The order of the low levels of LiHeH₂⁵⁺ (60° rhombus, R = 1.25 bohr)

Two electrons move in the continuum around fixed nuclei: Li, He, H(1) and H(2) go round a rhombus of side R, whose angle at Li is 60°, where R = 1.25. In atomic units Ĥ = h₁ + h₂ + 1/r₁₂, with h = −∇²/2 − 3/r_Li − 2/r_He − 1/r_H(1) − 1/r_H(2). Energies omit the nuclear repulsion, 1/1.25 + 2·2/1.25 + 3/1.25 + 6/1.25 + 3/2.165 ≈ 12.586. The point group is Cs, with Li at (0.78, 0, 0), He at (−0.37, 0.50, 0), H(1) at (−1.37, −0.25, 0) and H(2) at (−0.23, −0.75, 0). Levels are numbered 1¹A′, 2¹A′, … in each sector. How much of their order can be proved?

Bounds are rounded outwards (lower ones down, upper ones up). Gaps come from the printed numbers.

The states of h below −1.15 are counted by the eigenvalues above 1 of its Birman–Schwinger kernel. Expanding that in 2024 Sturmians, with a bound on the rest, shows that eigenvalue number 30 is at most 0.985, so there are only 29: 19×a′ + 10×a″. Gaussian orbitals |i⟩ approximate those, and 5×a′ + 2×a″ more allow for correlation. Bounds on their residuals prove h ≥ Σ eᵢ|i⟩⟨i| − 1.15(1 − P), where P projects on all 36. These are the main ones used below, with their radius about the centre of charge, their mean inverse distance from each kind of centre (which shows where they sit) and their e:

orbital | √⟨r²⟩ | ⟨1/r_Li⟩ | ⟨1/r_He⟩ | ⟨1/r_H(1)⟩ | ⟨1/r_H(2)⟩ | e
1a′ | 0.874 | 2.76 | 0.98 | 0.51 | 0.87 | −7.536
2a′ | 0.949 | 1.19 | 1.96 | 0.84 | 0.90 | −5.666
3a′ | 1.19 | 0.83 | 1.01 | 0.77 | 1.40 | −4.257
1a″ | 1.32 | 0.89 | 0.83 | 0.56 | 0.76 | −3.648
4a′ | 1.6 | 0.73 | 0.83 | 1.28 | 0.81 | −3.312
5a′ | 1.8 | 0.87 | 0.64 | 0.46 | 0.60 | −2.975

Without repulsion a configuration has its bare energy, the sum of its e. A state with an electron outside P is only known to lie above −7.536 − 1.15 = −8.686, a ceiling on every bound from these orbitals. Bazley's projection restores part of the repulsion: by Cauchy–Schwarz, 1/r₁₂ is at least the operator that is (Q r₁₂ Q)⁻¹ on a set Q of configurations and 0 elsewhere, so that replacement lowers every level. Here Q holds all 1296 products, and the true Ĥ in the same space gives upper bounds (26 s). Each gap is relative to the level's distance below the one-electron ion at −7.520.

level | leading configuration (uncertified) | its bare energy | lower | upper | gap
1¹A′ | (1a′)² 92% | −7.536 − 7.536 = −15.072 | −13.651 | −13.521 | 2.2%
1³A′ | 1a′ 2a′ 99% | −7.536 − 5.666 = −13.202 | −12.438 | −12.390 | 0.99%
2¹A′ | 1a′ 2a′ 90% | −7.536 − 5.666 = −13.202 | −12.086 | −11.941 | 3.3%
2³A′ | 1a′ 3a′ 98% | −7.536 − 4.257 = −11.793 | −11.073 | −11.023 | 1.4%
3¹A′ | 1a′ 3a′ 95% | −7.536 − 4.257 = −11.793 | −10.996 | −10.919 | 2.3%
1³A″ | 1a′ 1a″ 97% | −7.536 − 3.648 = −11.184 | −10.442 | −10.409 | 1.1%
1¹A″ | 1a′ 1a″ 94% | −7.536 − 3.648 = −11.184 | −10.359 | −10.305 | 1.9%
4¹A′ | (2a′)² 71% | −5.666 − 5.666 = −11.332 | −10.279 | −10.169 | 4.2%
3³A′ | 1a′ 4a′ 96% | −7.536 − 3.312 = −10.848 | −10.247 | −10.201 | 1.7%
5¹A′ | 1a′ 4a′ 70% | −7.536 − 3.312 = −10.848 | −10.157 | −10.066 | 3.6%
4³A′ | 1a′ 5a′ 97% | −7.536 − 2.975 = −10.511 | −9.882 | −9.849 | 1.4%

The same calculation puts every other level at −9.814 or above, so exactly 6·1 + 5·3 = 21 states lie lower, counting each level's spin and spatial degeneracy. The proved order is 1¹A′ < 1³A′ < 2¹A′ < 2³A′ < 3¹A′ < 1³A″ < 1¹A″ < {4¹A′, 3³A′} < 5¹A′ < 4³A′, with overlapping enclosures in braces. Repulsion puts 1¹A″ below 4¹A′, although 1a′ 1a″ starts 0.148 above (2a′)².

Separate Temple–Lehmann bounds with correlated Gaussians narrow 1¹A′ to [−13.530331, −13.530102], 1³A′ to [−12.392923, −12.392592], 2¹A′ to [−11.9554, −11.9534] and 1³A″ to [−10.41318, −10.41186].

Where one configuration makes up at least half of both a triplet and a singlet of the same symmetry, the best of these enclosures test Hund's rule. The means are those of the pure configuration in each spin:

configuration | levels | ⟨r₁₂⟩ | ⟨1/r₁₂⟩ | singlet − triplet | lower level
1a′ 2a′ | 1³A′, 2¹A′ | 1.42, 1.15 | 0.795, 1.24 | [0.437192, 0.439523] | triplet
1a′ 3a′ | 2³A′, 3¹A′ | 1.49, 1.37 | 0.770, 0.924 | [0.027, 0.154] | triplet
1a′ 1a″ | 1³A″, 1¹A″ | 1.47, 1.35 | 0.794, 0.953 | [0.05286, 0.10818] | triplet
1a′ 4a′ | 3³A′, 5¹A′ | 1.92, 1.87 | 0.640, 0.762 | [0.044, 0.181] | triplet